Relaxation rate of a birth–death process with saturable gain

A count n = 0, 1, 2, … rises by one at rate b(n) = 0.1n(n − 1) + 12(n + 1)/(n + 6) (pairwise autocatalysis + saturable gain) and falls by one at rate d(n) = 0.25n + 0.25n(n − 1) + 0.02n(n − 1)(n − 2) (decay + pairwise competition + three-body loss). Bound the generator's gap Δ, with no cut-off on n.

Bounds are rounded outwards (lower ones down, upper ones up), and the constant B in Hardy's inequality is rounded up. Percentages come from the printed bounds.

For any observable f, the differences f(n+1) − f(n) decay under a tridiagonal matrix whose row n is −d(n), a(n) = b(n) + d(n+1), −b(n+1). Constants drop out, so its lowest level is Δ. A positive trial vector with successive ratios v(n) gives Chen's Barta-type bound Δ ≥ inf κ(n), κ = a(n) − d(n)/v(n−1) − b(n+1)v(n).
With v = 1, κ = (6n⁴ + 102n³ + 589n² + 1333n − 4950)/[100(n + 6)(n + 7)], and runs −33/28, −73/140, 41/300, 0.843, 1.62, 2.50, …. Its least value is at n = 0, and gives no bound.

From π(n+1)/π(n) = b(n)/d(n+1), the equilibrium π runs 0.0029, 0.023, 0.080, 0.158, 0.210, 0.203, 0.152, 0.092, 0.047, 0.021, 0.0080, 0.0027, …, with median 5. Hardy's inequality gives Δ ≥ 1/(4B), where B is the largest product of a tail's probability and the resistance Σ1/(πb) between it and the median. From the unrounded π, the largest on each side are 0.00291 × 189 for n ≤ 0 and 0.172 × 1.24 for n ≥ 7. So Δ ≥ 1/(4 × 0.55) ≥ 0.454.

To force κ ≥ x, take p(n) = b(n+1)v(n) from the pivots p(n) = a(n) − x − b(n)d(n)/p(n−1). Long values of b, d and a are shown to five digits, but used unrounded:
n | b | d | a | p at x = 1.48, rounded down | at 1.5, up
0 | 2 | 0 | 2.25 | 0.77 | 0.75
1 | 24/7 | 0.25 | 31/7 | 1.83 | 1.79
2 | 4.7 | 1 | 7.07 | 3.02 | 2.95
3 | 89/15 | 2.37 | 781/75 | 4.27 | 4.15
4 | 7.2 | 4.48 | 14.65 | 5.61 | 5.38
5 | 94/11 | 7.45 | 1097/55 | 7.11 | 6.62
6 | 10 | 11.4 | 26.45 | 8.93 | 7.73
7 | 753/65 | 16.45 | 34.305 | 11.4 | 8.16
8 | 466/35 | 22.72 | 43.644 | 15.6 | 5.08
9 | 15.2 | 30.33 | 54.6 | – | −37.6
As p(8) ≥ b(9), continue with v = 1. Then κ(9 + j) − 1.48 ≥ (6j⁴ + 318j³ + 6111j² + 49629j + 132960)/[100(j + 15)(j + 16)] ≥ 0, so Δ ≥ 1.48. The pivot −37.6 shows that a finite block has a level at or below 1.5, so Δ ≤ 1.5.

The same two tests, with x optimized:
pivots kept | tail v | Δ ≥ | Δ ≤ | width over the best upper bound | seconds
2 | 1 | none | 1.91 | – | 0.2
4 | 1 | 0.506 | 1.69 | 79% | 0.2
6 | 1 | 1.27 | 1.570 | 20% | 0.1
9 | 1 | 1.4845 | 1.5001 | 1.0% | 0.1
11 | 1 | 1.49037 | 1.4920 | 0.11% | 0.1
13 | 1 | 1.49083 | 1.49096 | 0.0087% | 0.1
15 | 1 | 1.49086 | 1.49087 | <0.001% | 0.2

So 1.49086 ≤ Δ ≤ 1.49087, a width of under 0.001% of the upper bound. Hardy reaches 30% of that bound. The test function n has ⟨b⟩/Var n ≈ 8.38/3.58, about 1.57 times that bound (uncertified).